Cluster expansion of a lattice gas on the strained kagome lattice: how to share the energy among clusters

The infinite strained kagome lattice has sites (1,−1), (1,1) of type A and (2,0) of type B, repeated with periods (4,0) and (2,2), with metric R² = x² + 4y². Each site has an occupation n = 0 or 1, and H = Σ V nᵢnⱼ + Σ W nᵢnⱼnₖ − Σ μ nᵢ, counting each pair once, with couplings labelled by symmetry class. W₁ acts on every image of the triangle (−1,1), (1,1), (0,2) (2/3 per site). W₂ acts on every image of the triangle (2,0), (−1,1), (1,1) (4/3 per site).

class | R² | example | pairs per site
1 | 4 | (−1,1) to (1,1), A–A | 2/3
2 | 5 | (1,1) to (2,0), A–B | 4/3
3 | 13 | (1,1) to (−2,0), A–B | 4/3

Bound the ground-state energy per site, E₀, for (V₁, V₂, V₃, W₁, W₂, μ) = (4, 1, 1, 1, −1, 3), (5, −1, 3, 1, 1, 8) and (6, 1, 5, 1, 1, 9).

With spatial averages θ = ⟨n⟩, P = ⟨nᵢnⱼ⟩ and T = ⟨nᵢnⱼnₖ⟩, the energy per site is E = (2/3)V₁P₁ + (4/3)V₂P₂ + (4/3)V₃P₃ + (2/3)W₁T₁ + (4/3)W₂T₂ − (2/3)μθ_A − (1/3)μθ_B. If a cluster's energy ε averages to E over its symmetry images, then E₀ ≥ min ε. Equal shares divide each coefficient by the number of such terms in the cluster. Optimized shares, from a linear program, move weight between terms that are congruent under the lattice's symmetries. Consistent marginals also allow differences of congruent products that are not in H, which average to zero too. Every bound is checked exactly on all states. The clusters need not be nested, and a site's letter also stands for its value.

sites | cluster | terms in θ_A, θ_B, P₁, P₂, P₃, T₁, T₂ | states up to symmetry
5 | a (2,0), b (−1,1), c (1,1), d (3,1), e (0,2) | 3, 2, 2, 4, 2, 2, 2 | 20
8 | a (0,−2), b (−1,−1), c (1,−1), d (−2,0), e (2,0), f (−1,1), g (1,1), k (0,2) | 4, 4, 2, 8, 4, 2, 4 | 84
9 | a (−2,0), b (2,0), c (−3,1), d (−1,1), e (1,1), f (3,1), g (5,1), k (0,2), l (4,2) | 5, 4, 4, 8, 6, 4, 6 | 272
12 | a (0,−2), b (−3,−1), c (−1,−1), d (1,−1), e (3,−1), f (−2,0), g (2,0), k (−3,1), l (−1,1), m (1,1), o (3,1), p (0,2) | 8, 4, 6, 12, 8, 6, 8 | 1104

The 5-site cluster can be checked by hand. The table below lists its states up to symmetry, with their sums of the terms in θ_A, θ_B, P₁, P₂, P₃, T₁, T₂, and their energies.
For (4, 1, 1, 1, −1, 3), equal shares for (θ_A, θ_B, P₁, P₂, P₃, T₁, T₂) are (−2/3, −1/2, 4/3, 1/3, 2/3, 1/3, −2/3), which gives ε₁ ≥ −4/3. Adding (1/6)(b + d) − (1/3)c + (1/6)(ac + ce) − (1/6)(ad + be), which averages to 0, gives ε₁′ ≥ −1.
For (5, −1, 3, 1, 1, 8), equal shares are (−16/9, −4/3, 5/3, −1/3, 2, 1/3, 2/3), which gives ε₂ ≥ −46/9. Adding (5/9)(ac + ce) − (5/9)(ad + be), which averages to 0, gives ε₂′ ≥ −4.
For (6, 1, 5, 1, 1, 9), equal shares are (−2, −3/2, 2, 1/3, 10/3, 1/3, 2/3), which gives ε₃ ≥ −13/3. Adding (2/9)(b + d) − (4/9)c + (11/18)(ac + ce) − (11/18)(ad + be), which averages to 0, gives ε₃′ ≥ −32/9.

abcde | sums of its terms | 6ε₁ | 6ε₁′ | 9ε₂ | 9ε₂′ | 6ε₃ | 18ε₃′
00000 | 0, 0, 0, 0, 0, 0, 0 | 0 | 0 | 0 | 0 | 0 | 0
00001 | 0, 1, 0, 0, 0, 0, 0 | −3 | −3 | −12 | −12 | −9 | −27
00010 | 1, 0, 0, 0, 0, 0, 0 | −4 | −3 | −16 | −16 | −12 | −32
00011 | 1, 1, 0, 0, 1, 0, 0 | −3 | −2 | −10 | −10 | −1 | 1
00100 | 1, 0, 0, 0, 0, 0, 0 | −4 | −6 | −16 | −16 | −12 | −44
00101 | 1, 1, 0, 1, 0, 0, 0 | −5 | −6 | −31 | −26 | −19 | −54
00110 | 2, 0, 1, 0, 0, 0, 0 | 0 | −1 | −17 | −17 | −12 | −40
00111 | 2, 1, 1, 1, 1, 0, 1 | −1 | −1 | −8 | −3 | 5 | 22
01001 | 1, 1, 0, 1, 0, 0, 0 | −5 | −5 | −31 | −36 | −19 | −64
01010 | 2, 0, 0, 0, 0, 0, 0 | −8 | −6 | −32 | −32 | −24 | −64
01011 | 2, 1, 0, 1, 1, 0, 0 | −5 | −4 | −29 | −34 | −11 | −36
01101 | 2, 1, 1, 2, 0, 1, 0 | 3 | 2 | −32 | −32 | −15 | −49
01110 | 3, 0, 2, 0, 0, 0, 0 | 4 | 4 | −18 | −18 | −12 | −36
01111 | 3, 1, 2, 2, 1, 1, 1 | 7 | 7 | −9 | −9 | 9 | 27
10001 | 0, 2, 0, 0, 0, 0, 0 | −6 | −6 | −24 | −24 | −18 | −54
10011 | 1, 2, 0, 1, 1, 0, 0 | −4 | −4 | −25 | −30 | −8 | −31
10101 | 1, 2, 0, 2, 0, 0, 0 | −6 | −6 | −46 | −36 | −26 | −64
10111 | 2, 2, 1, 3, 1, 1, 1 | 2 | 2 | −23 | −18 | 2 | 13
11011 | 2, 2, 0, 2, 2, 0, 0 | −2 | −2 | −26 | −36 | 2 | −8
11111 | 3, 2, 2, 4, 2, 2, 2 | 10 | 10 | 0 | 0 | 30 | 90

For (4, 1, 1, 1, −1, 3), take vacancies on type A and particles on type B. Its moments (θ_A, θ_B, P₁, P₂, P₃, T₁, T₂) are (0, 1, 0, 0, 0, 0, 0), so E₀ ≤ −1. The table gives a lowest state of each cluster under equal shares, and its lower bounds. Gaps, in brackets, are relative to the ordering energy (a uniformly random configuration’s energy minus this one’s), −1/4 + 1 = 3/4. Consistent marginals gain nothing over optimized shares on these clusters.

sites | lowest state | equal | optimized
5 | 01010 | −4/3 (44%) | −1
8 | 10100011 | −7/6 (22%) | −1
9 | 001010100 | −6/5 (27%) | −1
12 | 010011110010 | −19/18 (7.4%) | −1

So E₀ = −1. On 5 sites equal shares pick 01010, which, averaged over the cluster's symmetries, gives ⟨c⟩ = 0 but ⟨b⟩ = 1, although these are congruent.

For (5, −1, 3, 1, 1, 8), take vacancies only where x − y ≡ 0 mod 4 (3-site cell). Its moments are (1/2, 1, 0, 1/2, 1/2, 0, 0), so E₀ ≤ −4. Gaps, in brackets, are relative to the ordering energy, −9/4 + 4 = 7/4. Consistent marginals gain nothing over optimized shares on these clusters.

sites | lowest state | equal | optimized
5 | 10101 | −46/9 (63%) | −4
8 | 10101011 | −16/3 (76%) | −4
9 | 100100111 | −139/30 (36%) | −4
12 | 010011110010 | −40/9 (25%) | −4

So E₀ = −4. On 5 sites equal shares pick 10101, which gives ⟨ad⟩ = 0 but ⟨ac⟩ = 1.

For (6, 1, 5, 1, 1, 9), take particles only where x ≡ 0, 1, 2 mod 6 (9-site cell). Its moments are (1/3, 2/3, 0, 1/3, 0, 0, 0), so E₀ ≤ −32/9. Gaps, in brackets, are relative to the ordering energy, −5/4 + 32/9 = 83/36. Consistent marginals gain nothing over optimized shares on these clusters.

sites | lowest state | equal | optimized
5 | 10101 | −13/3 (34%) | −32/9
8 | 10101011 | −55/12 (45%) | −32/9
9 | 100100111 | −83/20 (26%) | −32/9
12 | 010011110010 | −73/18 (22%) | −32/9

So E₀ = −32/9.

The linear programs for the two largest clusters took 0.1 s on 9 sites and 0.3 s on 12 sites.